The one-dimensional soft-Coulomb model of [He–H–H–He]²⁺

Four electrons on a continuous line repel by w(r) = 1/√(r² + 1), in atomic units. Fixed nuclei of charges 2, 1, 1 and 2 at x = −4.5, −1.5, 1.5 and 4.5 attract each with v(x) = −2/√((x + 4.5)² + 1) − 1/√((x + 1.5)² + 1) − 1/√((x − 1.5)² + 1) − 2/√((x − 4.5)² + 1). E is the lowest singlet, and E′ the lowest triplet. Nuclear repulsion is not included.

Bounds, including those on v, orbital energies and Onsager's cost, are rounded outwards (lower ones down, upper ones up). Gaps and the percentage recovered come from the printed numbers.

Cutting the line at ±12 with Neumann conditions can only lower E, and v ≥ −0.554 outside. With one, two, three or four electrons out there, their repulsion dropped and the rest bounded as below, the energy is at least −5.942 − 0.554 = −6.496, −4.384 − 2 × 0.554 = −5.492, −2.264 − 3 × 0.554 = −3.926 or −4 × 0.554 = −2.216. So a lower bound for |x| < 12 holds on the whole line, up to −6.496.

At the nuclei, v(1.5) = −2/√37 − 1/√10 − 1 − 2/√10 = −2.277 and v(4.5) = −2/√82 − 1/√37 − 1/√10 − 2 = −2.701. Inside the cuts, orbitals 1 to 6 have energies of at least −2.264, −2.254, −2.012, −1.827, −1.502, −1.291. Dropping w gives E ≥ −2 × 2.264 − 2 × 2.254 = −9.036.

Onsager: w is positive definite, so the four electrons with countercharges 1.2, 0.6, 0.6 and 1.2 at −4.5, −1.5, 1.5 and 4.5 have energy ≥ 0, self-terms included. In place of their repulsion, v becomes −0.8/√((x + 4.5)² + 1) − 0.4/√((x + 1.5)² + 1) − 0.4/√((x − 1.5)² + 1) − 0.8/√((x − 4.5)² + 1), at a cost of ½(4 + 1.2² + 0.6² + 0.6² + 1.2²)w(0) + 1.8w(3) + 1.44w(6) + 1.44w(9) ≤ 4.765. The new levels inside the cuts give E ≥ −2 × 0.873 − 2 × 0.838 − 4.765 = −8.187, recovering 47% of w's effect (about 1.81).

A preliminary trial state gives E ≤ −7.21. Bazley's inequality w ≥ P[P(w + c)⁻¹P]⁻¹P − c holds for any projection P and shift c > 0. If P keeps the orbital products with energy under the cutoff −7.21 + 6c, all others stay at or above −7.21, and a finite matrix gives the bound. Projected singly, the pairs in the orbitals (1,1,2,2), even or odd under exchange, would trade means for harmonic means:
pair | number | ⟨w⟩ | 1/⟨1/(w + 0.02)⟩ − 0.02
(1,1) even | 1 | 0.402 | 0.224
(1,2) odd | 3 | 0.409 − 0.271 ≈ 0.138 | 0.130
(1,2) even | 1 | 0.409 + 0.271 ≈ 0.680 | 0.578
(2,2) even | 1 | 0.419 | 0.218
First order is about −9.036 + 0.402 + 3 × 0.138 + 0.680 + 0.419 ≈ −7.121. The cutoff −7.09 keeps 115 singlets and gives −7.238. The best trial state's main configurations in the first eight orbitals have these uncertified weights.
orbitals | energy | in that matrix's lowest state | in the best trial state
(1,1,2,2) | −2 × 2.264 − 2 × 2.254 = −9.036 | 0.8562 | 0.8366
(1,2,2,3) | −2.264 − 2 × 2.254 − 2.012 = −8.784 | 0.0347 | 0.0404
(1,2,3,4) | −2.264 − 2.254 − 2.012 − 1.827 = −8.357 | 0.0267 | 0.0289
(1,1,2,6) | −2 × 2.264 − 2.254 − 1.291 = −8.073 | 0.0171 | 0.0186
(2,2,3,3) | −2 × 2.254 − 2 × 2.012 = −8.532 | 0.0160 | 0.0161
(1,2,2,5) | −2.264 − 2 × 2.254 − 1.502 = −8.274 | 0.0122 | 0.0120
(1,1,3,3) | −2 × 2.264 − 2 × 2.012 = −8.552 | 0.0084 | 0.0096
all others | – | 0.0287 | 0.0378

Rayleigh–Ritz with walls at ±12 gives upper bounds, and gaps are relative to w's effect, 1.81.
c | cutoff | Neumann states | lower | upper | gap | time
0.02 | −7.09 | 115 | −7.238 | −7.220 | 0.99% | 0.10 s
0.15 | −6.31 | 340 | −7.2303 | −7.2242 | 0.34% | 0.21 s
0.3 | −5.41 | 887 | −7.2275 | −7.2249 | 0.14% | 0.65 s
So −7.2275 ≤ E ≤ −7.2249. The trial state has ⟨Σw⟩ ≈ 1.70 and largest natural occupations 1.919, 1.899, 0.108, 0.064, with 1.42, 0.58, 0.58 and 1.42 electrons nearest to x = −4.5, −1.5, 1.5 and 4.5.

The same method encloses the other state.
state | bound without w (inside the cuts) | main orbitals and weight | lower | upper | minus E
lowest triplet | −8.794 | (1,1,2,3), 79% | −7.0937 | −7.0914 | [0.1312, 0.1361]

Moving the four nuclei gives:
spacings | nuclear repulsion | that plus E | E′ − E
2, 2, 2 | 5w(2) + 4w(4) + 4w(6) = 3.8638 | [−4.6051, −4.6020] | [0.2652, 0.2735]
2.5, 2.5, 2.5 | 5w(2.5) + 4w(5) + 4w(7.5) = 3.1701 | [−4.5938, −4.5911] | [0.1861, 0.1932]
3, 3, 3 | 5w(3) + 4w(6) + 4w(9) = 2.68046 | [−4.5471, −4.5444] | [0.1312, 0.1361]
3.5, 3.5, 3.5 | 5w(3.5) + 4w(7) + 4w(10.5) = 2.3185 | [−4.4978, −4.4932] | [0.0899, 0.1001]
4.5, 4.5, 4.5 | 5w(4.5) + 4w(9) + 4w(13.5) = 1.8219 | [−4.4200, −4.4120] | [0.0413, 0.0592]
The total rises at each step outwards.